Three qubits on a chain with YY coupling, and one mode with transverse coupling

With Pauli matrices X, Y, Z and an untruncated oscillator a, in units of a's quantum,
H = 0.25(Z₁ + Z₂) + 0.5Z₃ − 0.5(Y₁Y₂ + Y₂Y₃) + a†a + (0.2(X₁ + X₃) − 0.4X₂)(a + a†).
Bound the ground energy E from below, by sums of squares and by constraints on the ground state's moments.

Bounds are rounded outwards (lower ones down, upper ones up). Gaps and percentages come from the printed numbers.

H is real and commutes with Z₁Z₂Z₃(−1)^(a†a). A Ritz state with up to 8 quanta gives E ≤ −1.55656553, which is S ≈ 0.179 below the uncoupled level at −1.378. Dropping the square A†A with A = 0.2(X₁ + X₃) − 0.4X₂ + a leaves −0.24 + 0.25(Z₁ + Z₂) + 0.5Z₃ + 0.16(X₁X₂ + X₂X₃) − 0.5(Y₁Y₂ + Y₂Y₃) − 0.08X₁X₃, so E ≥ −1.7787, a gap of 1.2 S.

Any other squares A†A may be dropped too, if what remains acts on the qubits alone. Letting A combine a, a† and qubit operators of the same symmetry gives −1.5679, closing 95% of that gap. Further terms in A, the best pair first, with the runners-up in brackets:
Z₁Z₂a and Z₁Z₂a†: −1.5578, 99% closed (in their place, the pair with Y₁Y₂a would reach about −1.5579 and that with Z₁Z₂Z₃a −1.5581).
X₁X₃a and X₁X₃a†: −1.55705, 99.8% closed (in their place, the pair with iY₁Z₂X₃a would reach about −1.55705 and that with X₁X₂a −1.55709).

Pruned and rounded, such a certificate is H = R + Σ Qᵢⱼvᵢ†vⱼ, with Q positive semidefinite and given by its lower triangle:
v = (X₁, iY₁, X₂, X₃, iY₁Z₂, iY₂Z₃, iX₁X₂Y₃, a, a†),
Q = [0.053; −0.027, 0.02; −0.103, 0.055, 0.21; 0.054, −0.03, −0.109, 0.06; 0.072, −0.048, −0.147, 0.08, 0.131; −0.072, 0.048, 0.146, −0.08, −0.128, 0.13; 0.027, −0.018, −0.055, 0.03, 0.049, −0.049, 0.02; 0.152, −0.039, −0.301, 0.144, 0.103, −0.103, 0.039, 0.907; 0.048, −0.039, −0.099, 0.056, 0.103, −0.103, 0.039, 0, 0.093].
Expanding reproduces H's terms with oscillators, here up to adjoints:
X₁a: 0.152 + 0.048 = 0.2
X₂a: −0.301 − 0.099 = −0.4
X₃a: 0.144 + 0.056 = 0.2
a†a: 0.907 + 0.093 = 1
iY₁a: 0.039 − 0.039 = 0
iY₁Z₂a: −0.103 + 0.103 = 0
iY₂Z₃a: 0.103 − 0.103 = 0
iX₁X₂Y₃a: −0.039 + 0.039 = 0
What remains is R = −0.717 + 0.196Z₁ + 0.346Z₂ + 0.5Z₃ + 0.206(X₁X₂ − Y₁Y₂) + 0.144Z₁Z₂ − 0.108X₁X₃ + 0.218X₂X₃ − 0.34Y₂Y₃ + 0.292Z₂Z₃ + 0.06X₁X₂Z₃ − 0.098(X₁Z₂X₃ + Z₁Y₂Y₃) − 0.096Y₁Y₂Z₃, whose lowest eigenvalue gives E ≥ −1.595. This short version closes 83% of the first gap.

Allowing every A that is linear in the oscillator is the same as minimizing ⟨H⟩ over moments of degree 2 with all ⟨A†A⟩ ≥ 0, and gives −1.5565668. An eigenstate also has ⟨[H, O]⟩ = 0.
A ground state has ⟨O†[H, O]⟩ ≥ 0 as well, since O cannot lower its energy. One case limits the fourth moment:
O = a²: ⟨0.4(X₁a†²a + X₃a†²a) − 0.8X₂a†²a + 2a†²a²⟩ ≤ 0.

In the table O runs over the products whose commutator fits the degree, and ⟨Oᵢ†[H, Oⱼ]⟩ is a positive matrix. A row keeps the bound from a subset of its constraints if that came out higher.
constraints | moments | lower bound | gap/S | time
degree 2: squares | 103 | −1.5565668 | 7.1e-6 | 30 ms
and [H, O] | 103 | −1.55656554 | 5.6e-8 | 40 ms
and O†[H, O] | 103 | −1.55656554* | 5.6e-8 | 0.3 s
degree 4: squares alone | 251 | −1.5565668 | 7.1e-6 | 0.1 s
and O†[H, O] for O = a² | 251 | −1.55656604 | 2.8e-6 | 0.2 s
and [H, O] | 251 | −1.55656554 | 5.6e-8 | 0.2 s
and O†[H, O] | 251 | −1.55656554* | 5.6e-8 | 3 s
*Proved, but the solver was too inaccurate to tell whether these constraints give more.
Squares of degree 4 alone gain nothing, as their quartic terms cannot cancel. The solver's residuals are bounded with the ground state's ‖aᵏψ‖ ≤ 0.8ᵏ, which follows from taking those powers for O. Maximizing ⟨H⟩ under the last row's constraints gives E ≤ −1.5565646 with no trial state.

With ⟨H⟩ held below the Ritz bound, the sixth row encloses these moments of the equal mixture of ground states:
moment | first row's optimum (uncertified) | proved
⟨Z₁⟩ | −0.630 | [−0.6299, −0.6298]
⟨Z₂⟩ | −0.455 | [−0.4553, −0.4552]
⟨Z₃⟩ | −0.786 | [−0.7860, −0.7859]
⟨Y₁Y₂⟩ | 0.645 | [0.6448, 0.6449]
⟨Y₂Y₃⟩ | 0.528 | [0.5277, 0.5278]
⟨X₁a⟩ | −0.261 | [−0.2615, −0.2614]
⟨X₂a⟩ | 0.309 | [0.3087, 0.3088]
⟨X₃a⟩ | −0.193 | [−0.1929, −0.1928]
⟨a²⟩ | 0.214 | [0.2143, 0.2144]